A strict-correlation bound on the ground state of five electrons hopping on 10 sites of a simple cubic lattice

A finite lattice model has five spin-polarized electrons, at most one per site. The sites are A (1,0,0), B (1,1,0), C (0,0,1), D (1,0,1), E (0,1,1), F (1,1,1), G (1,0,2), H (0,1,2), J (1,1,2), K (2,1,2). The Coulomb pair energy 100/r is rounded to w = 100, 71, 58, 50, 45, 41 at squared distances r² = 1, 2, 3, 4, 5, 6. An attraction −w to each of D, H and J (−140 on the site itself) gives the rounded site energies v = A −186, B −166, C −229, D −269, E −242, F −271, G −271, H −298, J −311, K −208. With n_i counting the particles on site i, the Hamiltonian is Ĥ = T + Σ v_i n_i + W, where W is the total repulsion and T hops with amplitude −t = −50 along the bonds AB, AD, BF, CD, CE, DF, DG, EF, EH, FJ, GJ, HJ, JK. E₀ is its lowest eigenvalue.

Bounds are rounded outwards (lower ones down, upper ones up). Gaps come from the printed numbers.

The pair energies are
    B  C   D   E   F   G   H   J   K
A 100 71 100  58  71  50  41  45  41
B     58  71  71 100  45  45  50  45
C        100 100  71  71  71  58  41
D             71 100 100  58  71  58
E                100  58 100  71  45
F                     71  71 100  71
G                         71 100  71
H                            100  50
J                                100

Upper bounds. Without hopping, the best configuration (list of occupied sites) is AFGHK, with repulsion 71 + 50 + 41 + 41 + 71 + 71 + 71 + 71 + 71 + 50 = 608 and site energy −1234, so E₀ ≤ −626. A trial vector from diagonalizing 252 states gives E₀ ≤ −890.44, with ⟨n⟩ = A 0.43, B 0.40, C 0.50, D 0.39, E 0.40, F 0.27, G 0.68, H 0.83, J 0.49, K 0.61. Gaps are relative to the 264.44 that hopping gains.

Lower bounds. For any potential u, Ĥ = (T + Σ (v_i + u_i) n_i) + (W − Σ u_i n_i). The first part describes free fermions, and is at least the sum of its lowest filled levels, which are rounded down here. The second is classical, and is at least its minimum over the 252 configurations.
1. Take u = 0. The filled levels sum to −418.20 − 341.64 − 318.72 − 282.30 − 243.58 = −1604.44. The classical minimum is 559, at ABGHK. So E₀ ≥ −1045.44 (gap 59%).
2. Take u = −v, which leaves bare hopping. The filled levels sum to −146.16 − 77.02 − 58.21 − 42.67 + 0.00 = −324.06. The classical minimum is 608 − 1234 = −626, at AFGHK. So E₀ ≥ −950.06 (gap 23%).
3. Take the mean field of the trial occupations, Σ_{j≠i} w_ij ⟨n_j⟩, rounded and shifted: u = (17, 20, 58, 108, 88, 130, 53, 26, 108, 0). The filled levels sum to −338.67 − 278.15 − 253.26 − 218.32 − 204.88 = −1293.28. The classical minimum is 724 − 396 = 328, at AEFGJ. So E₀ ≥ −965.28 (gap 28%).
4. Maximize over u, which is Kohn–Sham theory with the strictly correlated functional, and round: u = (7, 0, 58, 91.5, 78, 101, 67.5, 61.5, 112, 12.5). The filled levels sum to −333.13 − 271.97 − 246.83 − 220.80 − 200.98 = −1273.71. The classical minimum is 724 − 365.5 = 358.5, at AEFGJ (tied with AEGHK, AFGHK and CFGHK). So E₀ ≥ −915.21 (gap 9.4%).

Before u is rounded, mixtures of the free ground states and of the classical minima share one density, A 0.43, B 0.43, C 0.47, D 0.43, E 0.40, F 0.35, G 0.65, H 0.82, J 0.50, K 0.53 (uncertified; rounding makes them total 5.01). The determinant of the filled levels is itself a trial state, with energy at most −886.9. The gap of 24.77 has two sources: the trial vector lies 2.61 above step 4's sum of levels and 22.16 above its classical minimum. Eight of the vector's likeliest configurations are
configuration | repulsion W | Σu | W − Σu above its minimum | probability
BCGHK | 568 | 199.5 | 10 | 0.054
ACGHK | 578 | 206.5 | 13 | 0.052
AEGHK | 585 | 226.5 | 0 | 0.040
ACGHJ | 678 | 306 | 13.5 | 0.039
BCGHJ | 669 | 299 | 11.5 | 0.036
CFGHK | 659 | 300.5 | 0 | 0.031
BEGHK | 601 | 219.5 | 23 | 0.031
AEGHJ | 694 | 326 | 9.5 | 0.028

Changing the hopping, with u optimized anew and each gap relative to that hopping's gain:
t | E₀ ≥, with u = 0 | E₀ ≥, best u | E₀ ≤ | gap
2 | −861.5 | −630.30 | −627.88 | 129%
5 | −863.7 | −643.44 | −636.37 | 68%
20 | −898.6 | −728.09 | −710.83 | 20%
50 | −1045.5 | −915.21 | −890.44 | 9.4%
200 | −1988.5 | −1879.92 | −1849.73 | 2.5%